Ground-state bootstrap of two planar rotors with chiral coupling

The angles φⱼ have period 2π, and nⱼ = −i ∂/∂φⱼ has no cut-off. H = n₁² + 0.5n₂² + V, with
  V = cos 2φ₁ + 3 sin(φ₁ − φ₂) + cos 2φ₂.
Bound the ground energy E₀ on both sides.

Bounds are rounded outwards (lower ones down, upper ones up). Gaps and growth factors come from the printed numbers.

The ground state is invariant under (φ₁, φ₂) → (−φ₁, −φ₂ + π) and (φ₁, φ₂) → (φ₁ + π, φ₂ + π). For an angle θ, write i[H, θ] = 2κm with [θ, m] = i, and V′ = i[m, V]. The stationarity of m sin tθ is the recursion 2κt⟨m cos tθ m⟩ = ⟨V′ sin tθ⟩ − ½κt³⟨cos tθ⟩. For instance, at t = 1:
  θ = 2φ₁: κ = 4, m = 0.5n₁, V′ = −sin 2φ₁ + 1.5 cos(φ₁ − φ₂)
    ⟨m cos θ m⟩ = (−2 − 8⟨cos 2φ₁⟩ + 3⟨sin(φ₁ + φ₂)⟩ + 2⟨cos 4φ₁⟩ + 3⟨sin(3φ₁ − φ₂)⟩)/32
  θ = φ₁ − φ₂: κ = 1.5, m = (2n₁ − n₂)/3, V′ = (−4 sin 2φ₁ + 9 cos(φ₁ − φ₂) + 2 sin 2φ₂)/3
    ⟨m cos θ m⟩ = (−12⟨cos(φ₁ + φ₂)⟩ − 9⟨cos(φ₁ − φ₂)⟩ + 8⟨cos(3φ₁ − φ₂)⟩ + 18⟨sin(2φ₁ − 2φ₂)⟩ + 4⟨cos(φ₁ − 3φ₂)⟩)/36
  θ = 2φ₂: κ = 2, m = 0.5n₂, V′ = −1.5 cos(φ₁ − φ₂) − sin 2φ₂
    ⟨m cos θ m⟩ = (−2 − 3⟨sin(φ₁ + φ₂)⟩ − 4⟨cos 2φ₂⟩ + 3⟨sin(φ₁ − 3φ₂)⟩ + 2⟨cos 4φ₂⟩)/16

For a real periodic F, H is the local energy ε = (H exp F)/exp F plus a positive form in the operators ∂ⱼ − ∂ⱼF. Take
  F = −0.16 cos 2φ₁ − 0.84 sin(φ₁ − φ₂) − 0.28 cos 2φ₂
  ∂₁F = 0.32 sin 2φ₁ − 0.84 cos(φ₁ − φ₂)
  ∂₂F = 0.84 cos(φ₁ − φ₂) + 0.56 sin 2φ₂
  ε = −0.6588 + 0.36 cos 2φ₁ + 0.0336 sin(φ₁ + φ₂) + 1.74 sin(φ₁ − φ₂) + 0.44 cos 2φ₂ + 0.0512 cos 4φ₁ + 0.2688 sin(3φ₁ − φ₂) − 0.5292 cos(2φ₁ − 2φ₂) + 0.2352 sin(φ₁ − 3φ₂) + 0.0784 cos 4φ₂
A sum of squares proves ε ≥ −2.06, so E₀ ≥ −2.06. With more harmonics,
  F = −0.19 cos 2φ₁ − 1.03 sin(φ₁ − φ₂) − 0.31 cos 2φ₂ − 0.02 sin(3φ₁ − φ₂) + 0.04 cos(2φ₁ − 2φ₂) − 0.01 sin(φ₁ − 3φ₂)
  ε = −0.97095 + 0.1927 cos 2φ₁ + 0.0757 sin(φ₁ + φ₂) + 1.2993 sin(φ₁ − φ₂) + 0.38465 cos 2φ₂ + 0.0722 cos 4φ₁ − 0.0062 sin(3φ₁ + φ₂) + 0.2014 sin(3φ₁ − φ₂) − 0.0009 cos(2φ₁ + 2φ₂) − 0.555675 cos(2φ₁ − 2φ₂) + 0.0038 sin(φ₁ + 3φ₂) + 0.2643 sin(φ₁ − 3φ₂) + 0.0961 cos 4φ₂ + 0.0228 sin(5φ₁ − φ₂) − 0.1025 cos(4φ₁ − 2φ₂) − 0.1136 sin(3φ₁ − 3φ₂) − 0.05055 cos(2φ₁ − 4φ₂) + 0.0093 sin(φ₁ − 5φ₂) − 0.0019 cos(6φ₁ − 2φ₂) − 0.0056 sin(5φ₁ − 3φ₂) + 0.0039 cos(4φ₁ − 4φ₂) − 0.002 sin(3φ₁ − 5φ₂) − 0.000275 cos(2φ₁ − 6φ₂)
Now ε ≥ −1.96, so E₀ ≥ −1.96.

At level L, an operator O combines products of up to L of V's exponentials, and of up to L − 1 with one nⱼ. Every state has ⟨O†O⟩ ≥ 0, and the ground state is stationary and has ⟨O†[H, O]⟩ ≥ 0 too. The least and greatest ⟨H⟩ that they allow bound E₀, by exactly checked semidefinite duals. The gap is from the lower bound to the best trial energy, relative to the energy gained from V, −E₀ ≈ 1.78.

L | operators | lower, from ⟨O†O⟩ alone | lower | upper | gap | seconds
1 | 9 | −2.03 | −1.94 | none | 0.088 | 0.07
2 | 35 | −1.802 | −1.7868 | −0.82 | 0.0019 | 0.5
3 | 85 | −1.7864 | −1.7834505 | −1.44 | 4.4×10⁻⁶ | 7

Trial states give E₀ ≤ −1.38 (a product state) and E₀ ≤ −1.7834426 (all |nⱼ| ≤ 15). The bootstrap's upper bound can't pass about −1.706, the ground energy with n shifted by (0.5, 0), whose commutators are the same. With constraints left out at level 2:

restriction | lower | distance from the best trial energy grows by
no exponential multiplies an nⱼ | −1.822 | ×11
⟨O†[H, O]⟩ ≥ 0 only at level 1, stationarity kept | −1.800 | ×4.9
no product of two exponentials | −1.811 | ×8.2
no new operator uses φ₁ − φ₂ | −1.820 | ×11
no new operator uses 2φ₂ | −1.801 | ×5.2

The constraints bound other means too. The last two columns are uncertified.

mean of | certified at level 2, with ⟨H⟩ ≤ the trial energy | an optimum of ⟨O†O⟩ ≥ 0 at level 1 | product state
sin(φ₁ − φ₂) | [−0.717, −0.703] | −0.71 | −0.60
cos 2φ₁ | [−0.093, −0.063] | −0.15 | 0.16
cos 2φ₂ | [−0.305, −0.256] | −0.35 | −0.60
n₁² | [0.403, 0.432] | 0.34 | 0.35
n₁n₂ | [−0.395, −0.371] | −0.30 | 0 within 10⁻⁴
n₂² | [0.549, 0.610] | 0.49 | 1.02

Second-order perturbation theory gives −3.38, which is provably too low. The harmonic approximation min V + ½Σω, with min V ≈ −3.606 and ω ≈ 1.68, 3.36, gives −1.086, which is provably too high.